The best shape of cluster for the Hubbard model on the simple hexagonal lattice at n = 1/2

Spin-½ electrons move on an infinite three-dimensional lattice. The bond vectors, in the lattice basis, are of two types:
  α: (1,0,0), (0,1,0), (1,1,0)
  β (between layers): (0,0,1)
Each site has eight bonds.

  H = −Σ_bonds t T_ij + Σ_sites U d_i,

with T_ij = Σ_σ (c†_iσ c_jσ + h.c.), n_i = n_i↑ + n_i↓ and d_i = n_i↑ n_i↓. Here t = 1 and U = 4. There are n = 1/2 electrons per site, and e is the ground-state energy per site.

Which of these clusters of five sites gives the highest lower bound on e? Sites are named by position, so 100 is the site at (1,0,0).
  (a) 000 001 002 003 010
  (b) 002 010 011 012 022
  (c) 001 002 010 011 101
  (d) 011 101 110 111 221
  (e) 001 002 010 011 111
  (f) 000 001 010 011 100
  (g) 000 001 010 110 120
  (h) 000 001 010 011 110
  (i) 000 001 010 100 110

Bounds are rounded outwards (lower ones down, upper ones up). Gaps come from the printed numbers.

Averaging a ground state over the lattice's symmetries keeps its energy and gives equivalent terms equal means. So if a cluster operator h has the same total coefficient, for each type of term, as one cell of H − μ Σ n_i, then e − 0.5μ = ⟨h⟩, which is at least the lowest level λ of h over all sectors of particle number and Sᶻ. Each bound has its own best μ, and a cluster's means refer to a mixture of the lowest states of h with the right density. A cell has three α bonds and one β bond, so with the sites numbered as listed, equal weights are:
cluster | bonds | shape | weight of a bond (α, β) | of a site
(a) | α 15, β 12 23 34 | path | 3, 1/3 | 1/5
(b) | α 14 45, β 23 34 | tree | 3/2, 1/2 | 1/5
(c) | α 14 15, β 12 34 | tree | 3/2, 1/2 | 1/5
(d) | α 14 24 45, β 34 | star | 1, 1 | 1/5
(e) | α 14 15 45, β 12 34 | triangle, two dangling sites | 1, 1/2 | 1/5
(f) | α 13 15 24, β 12 34 | 4-ring, one dangling site | 1, 1/2 | 1/5
(g) | α 13 14 34 35 45, β 12 | two triangles, one dangling site | 3/5, 1 | 1/5
(h) | α 13 15 24 35, β 12 34 | triangle, 4-ring | 3/4, 1/2 | 1/5
(i) | α 13 14 15 35 45, β 12 | two triangles, one dangling site | 3/5, 1 | 1/5

Upper bounds come from trial states. Uncorrelated sites, filled at random so as to minimize just the on-site terms, have energy 0. A Hartree–Fock state with no appreciable local spins and about equal densities on all sites gives e ≤ −1.7288. Separate rods holding 5/8 of the bonds, in matrix-product states of bond dimension 50, give e ≤ −1.3742. A gap is the distance from a lower bound to −1.7288, relative to the energy 1.7288 gained over the uncorrelated sites.

Each bound is at its best μ. N lists the particle numbers in one optimal mixture, with uncertified probabilities.
cluster | equal weights | optimized weights | gap | N | seconds
(a) | −5.8899 | −3.7433 | 117% | 2 (0.50), 3 (0.50) | 0.3
(b) | −4.3358 | −3.6125 | 109% | 2 (0.51), 3 (0.48), 4 (0.01) | 0.2
(c) | −4.2922 | −3.5297 | 104% | 2 (0.502), 3 (0.496), others (0.002) | 0.3
(d) | −3.7347 | −3.2554 | 88% | 2 (0.75), 4 (0.25) | 0.2
(e) | −4.0184 | −3.5234 | 104% | 2 (0.50), 3 (0.50) | 0.1
(f) | −3.5590 | −3.4166 | 98% | 2 (0.50), 3 (0.50) | 0.2
(g) | −3.5008 | −3.3342 | 93% | 2 (0.50), 3 (0.50) | 0.2
(h) | −3.4665 | −3.3855 | 96% | 2 (0.50), 3 (0.50) | 0.1
(i) | −3.4586 | −3.2332 | 87% | 2 (0.50), 3 (0.50) | 0.2

Cluster (i) is best either way. Reweighting helps (a) most, by 2.1466.

The weights of (a), at μ = −6.26, round to
  h = −3 T_15 − 0.46 T_12 − 0.33 T_23 − 0.21 T_34 + 1.65 d_1 + 0.89 d_2 + 0.52 d_3 + 0.16 d_4 + 0.78 d_5 + 2.92 n_1 + 0.37 n_2 + 0.24 n_3 + 0.08 n_4 + 2.65 n_5.
With 0, 1, 2, … electrons the lowest levels are about 0.00, −0.40, −0.612, −0.615, −0.52, −0.09, 0.43, 1.54, 3.02, 9.44, 16.52. The proved minimum gives e ≥ −0.6147 − 6.26 × 0.5 = −3.7447. A separate certificate, not shown, has less rounded coefficients, and its own minimum over all particle numbers gives −3.7433.

The weights of (d), at μ = −1.54, round to
  h = −3(T_14 + T_24 + T_45)/3 − T_34 + 0.99(d_1 + d_2 + d_5)/3 + 0.33 d_3 + 2.68 d_4 − 0.15(n_1 + n_2 + n_5)/3 − 0.05 n_3 + 1.74 n_4.
The levels are about 0.00, −1.35, −2.486, −2.482, −2.483, −2.450, −2.19, −1.93, −1.67, 1.85, 7.08. The proved minimum gives e ≥ −2.4862 − 1.54 × 0.5 = −3.2562. A separate certificate with less rounded coefficients gives −3.2554.

For (i), at μ = −1.15, h is the sum over rows of the coefficient times the average of the operators.
operators | equal share | mean at equal shares (uncertified) | optimized coefficient, rounded
T_ij on α bonds, total −3:
  T_13, T_14 | 2/5 | 0.84 | −1.83
  T_15 | 1/5 | 1.01 | −0.72
  T_35, T_45 | 2/5 | 0.85 | −0.45
d_i, total 4:
  d_1 | 1/5 | 0.12 | 2.26
  d_2 | 1/5 | 0.03 | 0.11
  d_3, d_4 | 2/5 | 0.02 | 1.05
  d_5 | 1/5 | 0.06 | 0.58
n_i, total 1.15:
  n_1 | 1/5 | 0.75 | 1.35
  n_2 | 1/5 | 0.53 | 0.12
  n_3, n_4 | 2/5 | 0.34 | −0.19
  n_5 | 1/5 | 0.54 | −0.13
The terms that leave no choice add −T_12.
The levels are about 0.00, −1.43, −2.657, −2.660, −2.655, −2.57, −2.29, −1.78, −1.06, 1.93, 6.30. The proved minimum gives e ≥ −2.6596 − 1.15 × 0.5 = −3.2346. A separate certificate with less rounded coefficients gives −3.2332. Equal weights let ⟨n_1⟩ exceed ⟨n_3⟩ by 0.41, and the optimum brings both to about 0.50.

The gap 1.5044 of (i) splits among the terms of H by the difference of their uncertified means:
term | coefficient per site | mean in the bound | in the best trial state | part of the gap
T_ij on α bonds | −3 | 0.87569 | 0.55876 | 0.9508
T_ij on β bonds | −1 | 0.78329 | 0.30255 | 0.4807
d_i | 4 | 0.04429 | 0.06250 | 0.0728
These approximate parts add up to 1.5043.

Two shapes can share H, each adding its own λ. Pairing (i) with (a), (b), (c), (d), (e), (f), (g) or (h) gains nothing at this precision.

Result: −3.2332 ≤ e ≤ −1.7288, a gap of 87%. The lower bound comes from the separate certificate for cluster (i).

With U tripled, the optimized bounds become (a) −3.5672, (b) −3.3341, (c) −3.2603, (d) −2.9918, (e) −3.2454, (f) −3.1493, (g) −3.0795, (h) −3.1110 and (i) −2.9672, so the lead is unchanged.